Three lower bounds compared for a quartic-plus-sextic potential in three dimensions

(a) A particle in three dimensions has H = −∇² + V with V = r⁶/4 + 4r⁴ (ħ²/2m = 1). E₀ is its lowest energy. Bound E₀ by a solvable potential, by a factorization and by Temple's inequality.
(b) As in (a), with V = r⁶/2 + 4r⁴.

Bounds are rounded outwards (lower ones down, upper ones up), and energy variances are rounded up. Gaps, percentages and ratios of misses come from the rounded numbers as printed.

(a) The ground state has no node, so work among radial states. Here ∇²ψ = ψ″ + 2ψ′/r, with weight r².

The harmonic potential V₀ = 25r²/4 has levels eₙ = (5/2)(4n + 3). Since
  V − V₀ + 19/8 = r⁶/4 + 4r⁴ − 25r²/4 + 19/8 = (r² − 3/4)²(r²/4 + 269/64) + (11/64)(r² − 1/4)² ≥ 0
min–max gives E₀ ≥ 15/2 − 19/8 = 41/8.

For real W(r), integrating ‖ψ′ + Wψ‖² by parts gives H = A†A + U, with A = d/dr + W and U = V + div W − W², where div W = W′ + 2W/r (it is enough to treat ψ that vanish near r = 0). As A†A ≥ 0, E₀ ≥ inf U, and a number lies under U if the difference can be written with no negative term. With W = br² + a, U = r⁶/4 + (4 − b²)r⁴ − 2abr² + 4br − a² + 2a/r, and inf U is largest near a = 0.729 and b = 2.15. For W = 13r²/6 + 2/3,
  div W = 26r/3 + 4/(3r) and W² = 169r⁴/36 + 26r²/9 + 4/9
  U = r⁶/4 − 25r⁴/36 − 26r²/9 + 26r/3 − 4/9 + 4/(3r)
  r(U − 23/4) = r⁷/4 − 25r⁵/36 − 26r³/9 + 26r²/3 − 223r/36 + 4/3 = (r − 1/2)²[(r − 3/2)²(r³/4 + r² + 139r/72 + 3511/1728) + (1625/1728)(r − 9/10)²] + 65r³/576 + r²/32 ≥ 0
so E₀ ≥ 23/4 = 5.75.

Let E₁ be the next level in this sector. The harmonic potential V₀ = 9r² has levels eₙ = 3(4n + 3). Since
  V − V₀ + 81/16 = r⁶/4 + 4r⁴ − 9r² + 81/16 = 4(r² − 9/8)² + r⁶/4 ≥ 0
min–max gives E₁ ≥ 21 − 81/16 = 255/16 > 31/2. If E₁ ≥ ρ, then (H − E₀)(H − ρ) ≥ 0, so a state of mean energy η < ρ and variance σ² gives Temple's bounds η − σ²/(ρ − η) ≤ E₀ ≤ η.

For ψ = φ = e^(−3r²/2), (H − 9)ψ = (r⁶/4 + 4r⁴ − 9r²)φ. Averaging over the normalized φ², ⟨rⁿ⁺²⟩/⟨rⁿ⟩ = (n + 3)/6, so ⟨r²⟩ = 1/2, ⟨r⁴⟩ = 5/12, ⟨r⁶⟩ = 35/72, ⟨r⁸⟩ = 35/48, ⟨r¹⁰⟩ = 385/288 and ⟨r¹²⟩ = 5005/1728. Then
  (ψ, (H − 9)ψ) = ⟨r⁶/4 + 4r⁴ − 9r²⟩ = 35/288 + 5/3 − 9/2 = −781/288
  ‖(H − 9)ψ‖² = ⟨r¹²/16 + 2r¹⁰ + 23r⁸/2 − 72r⁶ + 81r⁴⟩ = 5005/27648 + 385/144 + 805/96 − 35 + 135/4 = 276205/27648
so η = 9 − 781/288 = 1811/288 and σ² = 276205/27648 − (781/288)² < 2.64. Thus E₀ ≥ 1811/288 − 2.64/(31/2 − 1811/288) > 6.001.

So 6.001 ≤ E₀ ≤ 6.289, a gap of 4.7% of the zero-point energy. Numerically (uncertified) E₀ ≈ 6.1711. On the same scale the lower bounds 5.125, 5.750 and 6.001 miss it by 17%, 6.8% and 2.8%, and the upper by 1.9%. Here Temple's inequality comes 0.4211/0.1701 ≈ 2.5 times closer than the factorization.

(b) The harmonic potential V₀ = 25r²/4 has levels eₙ = (5/2)(4n + 3). Since
  V − V₀ + 9/4 = r⁶/2 + 4r⁴ − 25r²/4 + 9/4 = (r² − 2/3)²(r²/2 + 8/3) + 2(r² − 35/48)² + 5/3456 ≥ 0
min–max gives E₀ ≥ 15/2 − 9/4 = 21/4.

With W = br³ + ar, U = (1/2 − b²)r⁶ + (4 − 2ab)r⁴ + (5b − a²)r² + 3a, and inf U is largest near a = 2.16 and b = 0.707. For W = 7r³/10 + 11r/5,
  div W = 7r²/2 + 33/5 and W² = 49r⁶/100 + 77r⁴/25 + 121r²/25
  U = r⁶/100 + 23r⁴/25 − 67r²/50 + 33/5
  U − 61/10 = r⁶/100 + 23r⁴/25 − 67r²/50 + 1/2 = (4489/5000)(r² − 50/67)² + r⁶/100 + 111r⁴/5000 ≥ 0
so E₀ ≥ 61/10 = 6.1.

The harmonic potential V₀ = 9r² has levels eₙ = 3(4n + 3). Since
  V − V₀ + 19/4 = r⁶/2 + 4r⁴ − 9r² + 19/4 = (r² − 1)²(r²/2 + 19/4) + r⁴/4 ≥ 0
min–max gives E₁ ≥ 21 − 19/4 = 65/4.

For ψ = φ = e^(−3r²/2), (H − 9)ψ = (r⁶/2 + 4r⁴ − 9r²)φ. Averaging over the normalized φ², ⟨rⁿ⁺²⟩/⟨rⁿ⟩ = (n + 3)/6, so ⟨r²⟩ = 1/2, ⟨r⁴⟩ = 5/12, ⟨r⁶⟩ = 35/72, ⟨r⁸⟩ = 35/48, ⟨r¹⁰⟩ = 385/288 and ⟨r¹²⟩ = 5005/1728. Then
  (ψ, (H − 9)ψ) = ⟨r⁶/2 + 4r⁴ − 9r²⟩ = 35/144 + 5/3 − 9/2 = −373/144
  ‖(H − 9)ψ‖² = ⟨r¹²/4 + 4r¹⁰ + 7r⁸ − 72r⁶ + 81r⁴⟩ = 5005/6912 + 385/72 + 245/48 − 35 + 135/4 = 68605/6912
so η = 9 − 373/144 = 923/144 and σ² = 68605/6912 − (373/144)² < 3.22. Thus E₀ ≥ 923/144 − 3.22/(65/4 − 923/144) > 6.08.

So 6.10 ≤ E₀ ≤ 6.41, a gap of 4.9% of the zero-point energy. Numerically (uncertified) E₀ ≈ 6.298. On the same scale the lower bounds 5.25, 6.10 and 6.08 miss it by 17%, 3.1% and 3.5%, and the upper by 1.8%. Here the factorization comes 0.218/0.198 ≈ 1.1 times closer than Temple's inequality.